Ground-state bootstrap of a Kerr oscillator and one linear mode with one-photon driving

Bosonic modes a and b have, with no cut-off on the number of quanta,
  H = a†²a² + 2a†a + 3(a† + a) + 2b†b + 0.5(b† + b) − 0.25(a†b + b†a) − 2(a†b† + ab).
Bound its lowest eigenvalue E₀ on both sides.

Bounds, including derived ones, are rounded outwards (lower ones down, upper ones up). Widths and growth factors come from the printed numbers.

Means are taken in a ground state, averaged over complex conjugation, so they are real. The equations of motion are
  [a, H] = 2a†a² + 2a − 2b† − 0.25b + 3
  [b, H] = −2a† − 0.25a + 2b + 0.5
Stationarity, ⟨[O, H]⟩ = 0, gives
  O = a: 2⟨a†a²⟩ + 2⟨a⟩ − 2.25⟨b⟩ + 3 = 0
  O = b: −2.25⟨a⟩ + 2⟨b⟩ + 0.5 = 0
  O = a²: 4⟨a†a³⟩ + 6⟨a²⟩ − 0.5⟨ab⟩ − 4⟨b†a⟩ + 6⟨a⟩ = 0
  O = a†b: −2⟨a†b†a²⟩ − 2⟨a²⟩ − 0.25⟨a†a⟩ + 2⟨b²⟩ + 0.25⟨b†b⟩ + 0.5⟨a⟩ − 3⟨b⟩ = 0
  O = ab: 2⟨a†a²b⟩ − 0.25⟨a²⟩ − 2⟨a†a⟩ + 4⟨ab⟩ − 0.25⟨b²⟩ − 2⟨b†b⟩ + 0.5⟨a⟩ + 3⟨b⟩ − 2 = 0
No operator lowers the ground energy, so ⟨O†[H, O]⟩ ≥ 0:
  O = a: −2⟨a†²a²⟩ − 2⟨a†a⟩ + 2⟨ab⟩ + 0.25⟨b†a⟩ − 3⟨a⟩ ≥ 0
  O = a†: 2⟨a†²a²⟩ + 6⟨a†a⟩ − 2⟨ab⟩ − 0.25⟨b†a⟩ + 3⟨a⟩ + 2 ≥ 0
  O = b: 2⟨ab⟩ + 0.25⟨b†a⟩ − 2⟨b†b⟩ − 0.5⟨b⟩ ≥ 0
  O = b†: −2⟨ab⟩ − 0.25⟨b†a⟩ + 2⟨b†b⟩ + 0.5⟨b⟩ + 2 ≥ 0
  O = a†a: 2⟨ab⟩ + 0.25⟨b†a⟩ − 3⟨a⟩ ≥ 0
  O = a†b: 2⟨a†²b†a²b⟩ + 2⟨a†a²b⟩ + 0.25⟨a†b†a²⟩ + 4⟨a†b†ab⟩ − 2⟨b†ab²⟩ − 0.25⟨b†²ab⟩ − 0.5⟨a†ab⟩ + 3⟨b†ab⟩ + 4⟨ab⟩ + 0.25⟨b†a⟩ − 0.5⟨b⟩ ≥ 0

For a short certificate, H equals −8.3 + v†Gv, where the positive pivots of G's Gaussian elimination show that it is a sum of squares:
  v = (b, a†a, b†, a, a†, 1), G = [1.626, −0.4804, 0, −0.4922, −0.9554, 1.762; −0.4804, 1, 0.4804, −0.9008, 0.9008, −1.794; 0, 0.4804, 0.374, −1.0446, 0.2422, −1.262; −0.4922, −0.9008, −1.0446, 3.473, 0, 3.489; −0.9554, 0.9008, 0.2422, 0, 1.115, −1.3898; 1.762, −1.794, −1.262, 3.489, −1.3898, 6.811], pivots ≈ 1.6, 0.86, 0.11, 0.044, 0.0022, 0.023
So E₀ ≥ −8.3.

By themselves, squares O†O with O above weight 2 add nothing, since their leading terms can't cancel. They count in the rows that impose both ⟨O†O⟩ ≥ 0 and ⟨O†[H, O]⟩ ≥ 0. The weights are 1 for a and 2 for b. The table has the least and greatest ⟨H⟩ that the constraints allow, for all O up to a weight, from exactly checked semidefinite duals. The width between them is relative to 0.758, the best upper bound's gain over the best coherent state, whose energy is about −7.431.

constraints | free moments | lower | upper | width | seconds
squares only | 16 | −8.213 | none | — | 0.02
both, weight 2 | 14 | −8.213 | −8.065 | 0.20 | 0.04
both, weight 3 | 33 | −8.1905 | −8.1820 | 0.011 | 0.2
both, weight 4 | 60 | −8.189406351 | −8.18940587 | 6.3×10⁻⁷ | 0.8

A trial state with 30 oscillator states a mode gives E₀ ≤ −8.189406252. With constraints left out at weight 3, each bound's distance from the opposite end of the best interval, [−8.189406351, −8.189406252], grows by the factor in brackets:

restriction | lower | upper
O above weight 2 only annihilates | −8.211 (×20) | −8.120 (×9.4)
O above weight 2 has at most one creation operator | −8.1945 (×4.7) | −8.160 (×4.0)
no O above weight 2 mixes modes | −8.1916 (×2.0) | −8.168 (×2.9)
⟨O†[H, O]⟩ ≥ 0 only to weight 2, stationarity kept | −8.1917 (×2.1) | −8.157 (×4.4)
⟨O†O⟩ only to weight 2 | −8.207 (×16) | −8.161 (×3.8)

With ⟨H⟩ at most the trial state's energy, the constraints bound other means, beside uncertified values.

mean of | certified at weight 3 | an optimum with squares only
a†a | [1.7832, 1.7844] | 1.79
b†b | [2.9735, 2.9757] | 2.98
a†²a² | [2.6680, 2.6709] | 2.65
a† + a | [−2.5969, −2.5957] | −2.59
a†² + a² | [2.9304, 2.9336] | 2.90
a†b + b†a | [4.3408, 4.3442] | 4.34
a†b† + ab | [4.8937, 4.8971] | 4.92
a†b†ab | [6.11, 6.41] | not fixed

The best coherent state, rounded to a = −1.3 and b = −1.7, gives E₀ ≤ −7.428. The ratio ⟨a†²a²⟩/⟨a†a⟩² is in [0.8379, 0.8400], so the number distribution is narrower than Poisson's. The variance of a + a† is in [0.752, 0.765], below the vacuum's 1. The covariance of a†a and b†b is positive, in [0.80, 1.11].